Two strictly correlated electrons in a nanocrystal of 16 cubes

In continuous space, the density ρ is constant on unit cubes, listed with their lowest corners: A (1,2,0) 0.1, B (1,1,1) 0.2, C (1,2,1) 0.15, D (0,0,2) 0.05, E (1,0,2) 0.1, F (1,1,2) 0.2, G (1,2,2) 0.2, H (0,0,3) 0.05, J (1,0,3) 0.1, K (0,1,3) 0.15, L (1,1,3) 0.2, M (1,2,3) 0.2, P (1,0,4) 0.05, Q (1,1,4) 0.15, R (1,0,5) 0.05, Y (1,0,6) 0.05. Pairs at distance d repel with w = 1/d. V is the least mean repulsion of any plan, a joint distribution of the 2 positions with density ρ.

Bounds on V are rounded outwards (lower ones down, upper ones up). Gaps come from the printed numbers.

With ∫rρ = (2.75, 3.2, 5.9) and ∫r²ρ = 31.20, the mean d² of a pair is at most 2(31.20 − 52.61/2) = 9.79, which would need a fixed centre of mass. As w is falling and convex in d², V ≥ 0.319.

A plan on cell centres becomes a continuous one, with the same distances, when all particles slide together across their cells. This one gives V ≤ 0.407:
probability | cells | d² | repulsion, rounded
0.1 | AL | 10 | 0.316
0.1 | BK | 5 | 0.447
0.05 | BM | 5 | 0.447
0.05 | BQ | 9 | 0.333
0.05 | CK | 6 | 0.408
0.1 | CL | 5 | 0.447
0.05 | DM | 6 | 0.408
0.1 | EM | 5 | 0.447
0.1 | FQ | 4 | 0.500
0.05 | FR | 10 | 0.316
0.05 | FY | 17 | 0.243
0.05 | GH | 6 | 0.408
0.1 | GJ | 5 | 0.447
0.05 | GP | 8 | 0.354

For a lower bound, take any plan and round each coordinate up or down at random, independently and without bias, to a mesh of spacing h. That adds a variance of h²/6 on average, so if w″ ≤ κ the repulsion rises by at most κh²/6 for each pair and axis, or κh²/2 in all. Lowering 1/d to (3c² − d²)/(2c³) for d < c makes κ = 2/c³. Whatever the plan, each cell's weight goes equally to its corners, giving node occupations m. So for any potential u on the nodes, the rounded plan costs at least the mesh bound, Σmu + min(repulsion − Σu), minimized over all their configurations. For h = 1 and c = 2.8, with an optimal u rounded:
y = 2, z = 0, x = 1, 2: m = 0.0125, 0.0125; u = 0.105, 0.098
y = 3, z = 0, x = 1, 2: m = 0.0125, 0.0125; u = 0.082, 0.072
y = 1, z = 1, x = 1, 2: m = 0.025, 0.025; u = 0.167, 0.157
y = 2, z = 1, x = 1, 2: m = 0.05625, 0.05625; u = 0.182, 0.172
y = 3, z = 1, x = 1, 2: m = 0.03125, 0.03125; u = 0.148, 0.137
y = 0, z = 2, x = 0, 1, 2: m = 0.00625, 0.01875, 0.0125; u = 0.138, 0.182, 0.168
y = 1, z = 2, x = 0, 1, 2: m = 0.00625, 0.06875, 0.0625; u = 0.199, 0.265, 0.249
y = 2, z = 2, x = 1, 2: m = 0.09375, 0.09375; u = 0.271, 0.265
y = 3, z = 2, x = 1, 2: m = 0.04375, 0.04375; u = 0.214, 0.204
y = 0, z = 3, x = 0, 1, 2: m = 0.0125, 0.0375, 0.025; u = 0.158, 0.197, 0.182
y = 1, z = 3, x = 0, 1, 2: m = 0.03125, 0.10625, 0.075; u = 0.226, 0.295, 0.272
y = 2, z = 3, x = 0, 1, 2: m = 0.01875, 0.11875, 0.1; u = 0.249, 0.317, 0.295
y = 3, z = 3, x = 1, 2: m = 0.05, 0.05; u = 0.233, 0.218
y = 0, z = 4, x = 0, 1, 2: m = 0.00625, 0.025, 0.01875; u = 0.123, 0.163, 0.153
y = 1, z = 4, x = 0, 1, 2: m = 0.025, 0.0875, 0.0625; u = 0.168, 0.229, 0.219
y = 2, z = 4, x = 0, 1, 2: m = 0.01875, 0.0875, 0.06875; u = 0.183, 0.244, 0.234
y = 3, z = 4, x = 1, 2: m = 0.025, 0.025; u = 0.183, 0.168
y = 0, z = 5, x = 1, 2: m = 0.0125, 0.0125; u = 0.102, 0.095
y = 1, z = 5, x = 1, 2: m = 0.03125, 0.03125; u = 0.136, 0.129
y = 2, z = 5, x = 1, 2: m = 0.01875, 0.01875; u = 0.151, 0.136
y = 0, z = 6, x = 1, 2: m = 0.0125, 0.0125; u = 0.051, 0.046
y = 1, z = 6, x = 1, 2: m = 0.0125, 0.0125; u = 0.07, 0.063
y = 0, z = 7, x = 1, 2: m = 0.00625, 0.00625; u = 0.005, 0
y = 1, z = 7, x = 1, 2: m = 0.00625, 0.00625; u = 0.024, 0.017
Rounded down, Σmu is 0.4329 and the minimum is −0.1000, with particles at (1, 1, 2) and (2, 2, 4).

Finer meshes, with upper bounds from sliding plans across cells of side h (the best of which stands for V in gap/V), give
h | nodes | c | mesh bound | κh²/2, rounded up | V ≥ | V ≤ | gap/V | time
1 | 56 | 2.8 | 0.332 | 0.046 | 0.286 | 0.407 | 32% | 0.02 s
1/2 | 261 | 2.6 | 0.356 | 0.015 | 0.341 | 0.380 | 10% | 0.1 s
1/3 | 712 | 2.5 | 0.3618 | 0.0072 | 0.3546 | 0.3740 | 5.2% | 0.6 s

Averages over the finest plan (uncertified):
one electron in | its partner's position | distance
A, around (1.5, 2.5, 0.5) | (1.4, 1.6, 3.3) | 3.0
B, around (1.5, 1.5, 1.5) | (1.3, 1.8, 3.9) | 2.6
C, around (1.5, 2.5, 1.5) | (1.3, 1.2, 3.6) | 2.7
D, around (0.5, 0.5, 2.5) | (1.8, 2.4, 3.3) | 2.5
E, around (1.5, 0.5, 2.5) | (1.4, 2.6, 3.5) | 2.4
F, around (1.5, 1.5, 2.5) | (1.3, 1.2, 5.1) | 3.0
G, around (1.5, 2.5, 2.5) | (1.2, 0.5, 3.8) | 2.6
H, around (0.5, 0.5, 3.5) | (1.8, 2.4, 2.7) | 2.6
J, around (1.5, 0.5, 3.5) | (1.3, 2.7, 2.4) | 2.6
K, around (0.5, 1.5, 3.5) | (1.8, 1.9, 1.8) | 2.4
L, around (1.5, 1.5, 3.5) | (1.4, 2.3, 1.0) | 2.8
M, around (1.5, 2.5, 3.5) | (1.3, 0.7, 2.3) | 2.5
P, around (1.5, 0.5, 4.5) | (1.4, 2.2, 2.4) | 2.8
Q, around (1.5, 1.5, 4.5) | (1.4, 1.6, 1.9) | 2.7
R, around (1.5, 0.5, 5.5) | (1.4, 1.8, 2.6) | 3.2
Y, around (1.5, 0.5, 6.5) | (1.4, 1.5, 2.8) | 3.9